Temple's bound for H₇⁶⁺ as a piece of the face-centred cubic lattice

Nuclei 1–7, each of charge 1, are fixed at (0,1,1), (1,1,0), (2,0,0), (2,1,1), (2,2,0), (3,1,0) and (4,1,1), in units of 2/√2. An electron in ℝ³, at distances r₁, …, r₇ from them, has H = −½Δ − 1/r₁ − … − 1/r₇ in atomic units. We enclose its ground energy E from a trial function's mean ⟨H⟩ and variance σ².

Bounds are rounded outwards (lower ones down, upper ones up), and gaps come from the printed numbers. Each basis's ⟨H⟩ and Eckart's numerator are rounded up, and ρ and Eckart's denominator down.

The point group C₂v makes the sites within {1,7}, {2,6} and {3,5} equivalent. The distances, which the sums use unrounded, are
site | to 1 | to 2 | to 3 | to 4 | to 5 | to 6 | to 7 | others' charge/distance, summed | ⟨H⟩ in its 1s orbital
1 | 0 | 2 | 3.46 | 2.83 | 3.46 | 4.47 | 5.66 | 1.83 | −2.30
2 | 2 | 0 | 2 | 2 | 2 | 2.83 | 4.47 | 2.58 | −2.96
3 | 3.46 | 2 | 0 | 2 | 2.83 | 2 | 3.46 | 2.43 | −2.84
4 | 2.83 | 2 | 2 | 0 | 2 | 2 | 2.83 | 2.71 | −3.09

The ground state has no node, so the group leaves it unchanged, and all trial functions below are invariant too. If ρ is at most the next level of that symmetry, then ⟨(H−E)(H−ρ)⟩ ≥ 0, so E ≥ ⟨H⟩ − σ²/(ρ − ⟨H⟩) once ⟨H⟩ < ρ. Birman–Schwinger with N Sturmian shells on each of the 7 sites and a bounded tail certifies these floors under the first three such levels:
N | lowest | second | third | time
2 | −4.67 | −4.51 | −4.47 | 20 ms
4 | −3.59 | −2.80 | −2.72 | 30 ms
6 | −3.51 | −2.66 | −2.48 | 70 ms
8 | −3.50 | −2.64 | −2.43 | 0.2 s
12 | −3.488 | −2.623 | −2.411 | 3.5 s
So take ρ = −2.63.

As a first trial function u, add up
−e^(−0.15rᵢ²) + e^(−1.2rᵢ²) for i = 1,7;
2e^(−0.15rᵢ²) + 7e^(−1.2rᵢ²) for i = 2,6;
−e^(−0.15rᵢ²) + 6e^(−1.2rᵢ²) for i = 3,5;
2e^(−0.15r₄²) + 10e^(−1.2r₄²).
With T = −½Δ and V = T − H, normalized u has ⟨T⟩ = 0.649, ⟨V⟩ = 3.968, ‖Tu‖² = 1.469, 2⟨Tu,Vu⟩ = 6.698 and ⟨V²⟩ = 17.168. So ⟨H⟩ is in [−3.320, −3.319] and σ² = ‖Hu‖² − ⟨H⟩² ≈ 1.469 − 6.698 + 17.168 − 11.019, from unrounded integrals, is at most 0.920, which gives E ≥ −3.320 − 0.920/0.689 ≥ −4.66.

Now give each site Gaussians with exponents 0.03×2.5ʲ, j = 0–31 for s, 1–10 for p, 1–6 for d and 2–4 for f, and keep their combinations of that symmetry; the interval integrals take 16 s. Temple uses the Ritz vector, and Lehmann's bound is Temple's maximized over the basis, which grows in j or in angular momentum, whichever gives the smaller σ². The split is the percentage of σ² within 0.1 of a site, from 0.1 to 1, and beyond 1 (uncertified).
basis | size | ⟨H⟩ | σ² ≤ | split | Temple | Lehmann | its gap/(−E)
s, j≤3 | 16 | −3.381 | 0.639 | 30/50/20 | −4.24 | −4.16 | 22%
s, j≤6 | 28 | −3.425 | 0.420 | 56/24/20 | −3.96 | −3.89 | 13%
s, j≤10 | 44 | −3.427 | 0.202 | 27/31/42 | −3.69 | −3.64 | 6.1%
sp, j≤10 | 114 | −3.4831 | 0.0610 | 80/10/10 | −3.555 | −3.551 | 1.9%
sp, j≤15 | 134 | −3.4831 | 0.0173 | 31/32/37 | −3.504 | −3.500 | 0.48%
spd, j≤15 | 200 | −3.48567 | 0.00557 | 93/3/4 | −3.4922 | −3.4920 | 0.18%
spd, j≤20 | 220 | −3.485677 | 0.000941 | 58/17/25 | −3.48678 | −3.48666 | 0.028%
spd, j≤25 | 240 | −3.485677 | 0.000479 | 17/33/50 | −3.48624 | −3.48612 | 0.013%
spdf, j≤25 | 282 | −3.4857193 | 8.07×10⁻⁵ | 71/15/14 | −3.485814 | −3.485806 | 0.0025%
spdf, j≤31 | 306 | −3.4857193 | 3.11×10⁻⁵ | 24/39/37 | −3.485756 | −3.485749 | 0.00085%
In the last row Temple's bound is 3.11×10⁻⁵/0.856 ≈ 3.6×10⁻⁵ under ⟨H⟩, and beats the Sturmian floor −3.488.

Raising the top exponent from 27940 to 2.7×10⁶ divides σ² by 5.9 and lifts Temple's bound by 0.0054, while the unrounded ⟨H⟩ moves by 7×10⁻⁹. A missing cusp costs variance in proportion to (charge × ψ)² at the site. The best ψ has |ψ| = 0.042 at {1,7}, |ψ| = 0.29 at {2,6}, |ψ| = 0.25 at {3,5} and |ψ| = 0.42 at {4}, which, counting every site, predicts shares of 1%, 36%, 26% and 37%; within 0.1 of the sites, the row spd, j≤15 has 1%, 36%, 27% and 36%.

Leaving out some of the 306 functions moves the two unrounded bounds as follows:
left out | ⟨H⟩ rises by | Lehmann falls by
j>10 | 6.5×10⁻⁶ | 0.055
exponents up to 0.075 | 3.1×10⁻⁸ | 3.6×10⁻⁷
p | 0.0016 | 0.014
d | 0.00077 | 0.0037
f | 4.2×10⁻⁵ | 0.00031
those on {1,7} | 0.00031 | 0.0017
those on {2,6} | 0.013 | 0.026
those on {3,5} | 0.0097 | 0.022
those on {4} | 0.011 | 0.011

The second level's floor from N = 2, −4.51, is under E itself and can't serve as ρ. With ρ = −2.8 from N = 4, Temple's last gap would be 4.5×10⁻⁵ in place of 3.6×10⁻⁵. Ignoring symmetry, ρ couldn't exceed the first excited level, about −2.883 (uncertified), which would widen the gap at least 1.4-fold. Lehmann's method with two levels under ρ = −2.42 gives E ≥ −3.485743. Its floor for the second level of this symmetry, with the second Ritz value, puts that level in [−2.61972, −2.61940], which is [0.86599, 0.86635] above E. By Eckart's inequality, at most (⟨H⟩ − E)/(ρ − E) ≤ 2.4×10⁻⁵/0.855 ≤ 2.9×10⁻⁵ of the last Ritz vector's squared norm lies outside the true state. Altogether −3.485743 ≤ E ≤ −3.4857193.